The saturation field of the spin-(3/2, 1) Heisenberg chain with three-site exchange

Each cell n ∈ ℤ has spins aₙ and bₙ of lengths 3/2 and 1 (ħ = 1), and

H = H₀ − h Sᶻ_total, with H₀ = Σₙ [aₙ·bₙ + bₙ·aₙ₊₁ − 0.25 ({aₙ·bₙ, bₙ·aₙ₊₁} + {bₙ·aₙ₊₁, aₙ₊₁·bₙ₊₁})],

where braces are an anticommutator. Bracket h_sat, the least h at which the polarized state is a ground state.

Bounds, and their ratios to the one-magnon threshold h₁, are rounded outwards (lower ones down, upper ones up). Those ratios and the excesses come from the printed numbers.

The polarized state has ⟨H₀⟩ = 2 × 3/2 − 2 × 0.25 × 9/2 = 0.75 per cell. A magnon (one spin lowered by a step) of momentum k costs an eigenvalue of h + T, where the Hermitian matrix T has

T_aa = 0.5 − 0.75 cos k, T_bb = 0.375 − 0.75 cos k, T_ab = 0.0625√6 (1 + e^(−ik)).

With u = cos k, det(h + T) = h² − 1.5uh + 0.875h + 0.5625u² − (45/64)u + 9/64. This is h(h − 0.625) at k = 0 and (h + 1.25)(h + 1.125) at k = π. Over all k, the largest root in h occurs at k = 0. Below it a magnon lowers the energy, so h_sat ≥ h₁ = 0.625, where det(h + T) = 0.5625(u − 1)(u − 23/12).

N magnons that change H₀ by E prove h_sat ≥ −E/N. A site named twice is lowered twice. On Bloch sums of the magnon pairs a₁b₁, b₁b₁, b₁a₂ and b₁b₂ with momentum 0, H₀ changes by [[0.125, 0.4375√6, −1.625, 0.3125√6], [0.4375√6, −1.5, 0.4375√6, −0.75], [−1.625, 0.4375√6, 0.125, 0.3125√6], [0.3125√6, −0.75, 0.3125√6, −0.375]], with lowest level at most −3.5474, so h_sat ≥ 1.7737, above h₁. Each row below limits the span from the first magnon to the last, in sites ordered a₁, b₁, a₂, …, which cramps the larger N.

N | greatest span | states | momentum | mean span | h_sat ≥ | above h₁?
2 | 48 | 98 | 0 | 0.9 | 2.1459 | yes
3 | 24 | 649 | 0 | 1.9 | 2.6970 | yes
4 | 12 | 884 | 0 | 2.9 | 2.9669 | yes
5 | 8 | 856 | 0 | 4.1 | 3.1295 | yes
6 | 6 | 605 | 0 | 4.6 | 3.2251 | yes

The six magnons favour b₁b₁b₂b₂b₃b₃ (22%), b₁b₁b₂b₂a₃b₃ (4.7%) and b₁a₂b₂b₂b₃b₃ (4.7%), with the rest spread over other configurations. A matrix-product state of bond dimension 16 has ⟨H₀⟩ ≤ −7.18071 and ⟨Sᶻ⟩ ≥ 0.49999 per cell, which gives h_sat ≥ (0.75 + 7.18071)/(2.5 − 0.49999) ≥ 3.9653.

From above, H is the sum of the translates of

K = (1/2) (a₁·b₁ + a₂·b₂) + b₁·a₂ − (1/4) ({a₁·b₁, b₁·a₂} + {b₁·a₂, a₂·b₂}) − h[(1/2) (aᶻ₁ + aᶻ₂ + bᶻ₁ + bᶻ₂)],

whose polarized state lies below all its states with 1, 2, 3 and 4 magnons beyond h ≈ 0.750, 3.965, 4.831 and 4.347 respectively (no larger number needs more than the highest of these), so h_sat ≤ 4.831. Longer runs of sites, and added terms that cancel between translates, give these upper bounds:

best cluster tried of each length | equal shares | best terms added | excess over 3.9653 | time
a₁…b₂ | 4.831 | 4.149 | 4.6% | 0.2 s
b₁…b₃ | 4.318 | 4.017 | 1.3% | 0.5 s
a₁…b₃ | 4.490 | 4.011 | 1.2% | 9 s

So 3.9653 ≤ h_sat ≤ 4.011, which is 6.3 to 6.5 times h₁. The lower bound comes from the matrix-product state, and the upper from the row a₁…b₃, by separate certificates that are not printed.